The order of the low levels of HeH₃³⁺ (line with spacings R, 2R/3 and R, R = 1.5 bohr)

Two electrons move in the continuum around fixed nuclei: H(1), He, H(2) and H(3) lie on a line in that order, with spacings R, 2R/3 and R, where R = 1.5. In atomic units Ĥ = h₁ + h₂ + 1/r₁₂, with h = −∇²/2 − 1/r_H(1) − 2/r_He − 1/r_H(2) − 1/r_H(3). Energies omit the nuclear repulsion, 2/1 + 1/1.5 + 2/1.5 + 1/2.5 + 2/2.5 + 1/4 = 5.45. The point group is C∞v, of whose rotations about the z axis only multiples of 45° are used to sort the states. Levels are numbered 1¹Σ⁺, 2¹Σ⁺, … in each sector. How much of their order can be proved?

Bounds are rounded outwards (lower ones down, upper ones up). Gaps come from the printed numbers.

The states of h below −0.646 are counted by the eigenvalues above 1 of its Birman–Schwinger kernel. Expanding that in 2024 Sturmians, with a bound on the rest, shows that eigenvalue number 28 is at most 0.979, so there are only 27: 9×σ + 5×π + 3×δ + φ. Gaussian orbitals |i⟩ approximate those, and 3×π + 5×σ + δ more allow for correlation. Bounds on their residuals prove h ≥ Σ eᵢ|i⟩⟨i| − 0.646(1 − P), where P projects on all 40. These are the main ones used below, with their radius about the centre of charge, their mean inverse distance from each kind of centre (which shows where they sit) and their e:

orbital | √⟨r²⟩ | ⟨1/r_H(1)⟩ | ⟨1/r_He⟩ | ⟨1/r_H(2)⟩ | ⟨1/r_H(3)⟩ | e
1σ | 0.864 | 0.63 | 2.02 | 1.12 | 0.43 | −4.085
2σ | 1.60 | 0.64 | 0.80 | 1.07 | 0.72 | −2.570
3σ | 2.17 | 0.92 | 0.72 | 0.55 | 0.61 | −2.046
1π | 1.77 | 0.48 | 0.73 | 0.66 | 0.40 | −1.884
4σ | 2.4 | 0.37 | 0.66 | 0.60 | 0.77 | −1.504
5σ | 2.6 | 0.54 | 0.51 | 0.66 | 0.40 | −1.365
2π | 2.6 | 0.43 | 0.46 | 0.47 | 0.44 | −1.278
1δ | 2.9 | 0.34 | 0.42 | 0.40 | 0.32 | −1.097

Without repulsion a configuration has its bare energy, the sum of its e. A state with an electron outside P is only known to lie above −4.085 − 0.646 = −4.731, a ceiling on every bound from these orbitals. Bazley's projection restores part of the repulsion: by Cauchy–Schwarz, 1/r₁₂ is at least the operator that is (Q r₁₂ Q)⁻¹ on a set Q of configurations and 0 elsewhere, so that replacement lowers every level. Here Q holds all 1600 products, and the true Ĥ in the same space gives upper bounds (41 s). Each gap is relative to the level's distance below the one-electron ion at −4.083.

level | leading configuration (uncertified) | its bare energy | lower | upper | gap
1¹Σ⁺ | (1σ)² 95% | −4.085 − 4.085 = −8.170 | −7.075 | −7.002 | 2.5%
1³Σ⁺ | 1σ 2σ 97% | −4.085 − 2.570 = −6.655 | −6.070 | −6.057 | 0.66%
2¹Σ⁺ | 1σ 2σ 90% | −4.085 − 2.570 = −6.655 | −5.930 | −5.899 | 1.7%
2³Σ⁺ | 1σ 3σ 97% | −4.085 − 2.046 = −6.131 | −5.625 | −5.612 | 0.85%
3¹Σ⁺ | 1σ 3σ 89% | −4.085 − 2.046 = −6.131 | −5.537 | −5.500 | 2.6%
1³Π | 1σ 1π 96% | −4.085 − 1.884 = −5.969 | −5.396 | −5.383 | 1.0%
1¹Π | 1σ 1π 90% | −4.085 − 1.884 = −5.969 | −5.326 | −5.302 | 2.0%
3³Σ⁺ | 1σ 4σ 93% | −4.085 − 1.504 = −5.589 | −5.132 | −5.118 | 1.4%
4¹Σ⁺ | 1σ 4σ 56% | −4.085 − 1.504 = −5.589 | −5.073 | −5.047 | 2.7%
4³Σ⁺ | 1σ 5σ 90% | −4.085 − 1.365 = −5.450 | −5.017 | −5.005 | 1.3%
5¹Σ⁺ | 1σ 5σ 52% | −4.085 − 1.365 = −5.450 | −4.981 | −4.949 | 3.7%
2³Π | 1σ 2π 94% | −4.085 − 1.278 = −5.363 | −4.954 | −4.943 | 1.3%
2¹Π | 1σ 2π 92% | −4.085 − 1.278 = −5.363 | −4.949 | −4.937 | 1.4%
1³Δ | 1σ 1δ 92% | −4.085 − 1.097 = −5.182 | −4.813 | −4.804 | 1.2%
1¹Δ | 1σ 1δ 91% | −4.085 − 1.097 = −5.182 | −4.812 | −4.802 | 1.4%

The same calculation puts every other level at −4.778 or above, so exactly 5·1 + 3·2 + 4·3 + 3·6 = 41 states lie lower, counting each level's spin and spatial degeneracy. The proved order is 1¹Σ⁺ < 1³Σ⁺ < 2¹Σ⁺ < 2³Σ⁺ < 3¹Σ⁺ < 1³Π < 1¹Π < 3³Σ⁺ < 4¹Σ⁺ < 4³Σ⁺ < {5¹Σ⁺, 2³Π, 2¹Π} < {1³Δ, 1¹Δ}, with overlapping enclosures in braces.

Separate Temple–Lehmann bounds with correlated Gaussians narrow 1¹Σ⁺ to [−7.0090192, −7.0089808], 1³Σ⁺ to [−6.058928, −6.058657] and 1³Π to [−5.386046, −5.385577].

Where one configuration makes up at least half of both a triplet and a singlet of the same symmetry, the best of these enclosures test Hund's rule. The means are those of the pure configuration in each spin:

configuration | levels | ⟨r₁₂⟩ | ⟨1/r₁₂⟩ | singlet − triplet | lower level
1σ 2σ | 1³Σ⁺, 2¹Σ⁺ | 1.87, 1.55 | 0.627, 0.866 | [0.128657, 0.159928] | triplet
1σ 3σ | 2³Σ⁺, 3¹Σ⁺ | 2.15, 2.08 | 0.534, 0.676 | [0.075, 0.125] | triplet
1σ 1π | 1³Π, 1¹Π | 1.90, 1.71 | 0.622, 0.763 | [0.059577, 0.084046] | triplet
1σ 4σ | 3³Σ⁺, 4¹Σ⁺ | 2.49, 2.44 | 0.488, 0.605 | [0.045, 0.085] | triplet
1σ 5σ | 4³Σ⁺, 5¹Σ⁺ | 2.56, 2.53 | 0.475, 0.530 | [0.024, 0.068] | triplet
1σ 2π | 2³Π, 2¹Π | 2.60, 2.59 | 0.447, 0.465 | [−0.006, 0.017] | undecided
1σ 1δ | 1³Δ, 1¹Δ | 2.83, 2.82 | 0.410, 0.418 | [−0.008, 0.011] | undecided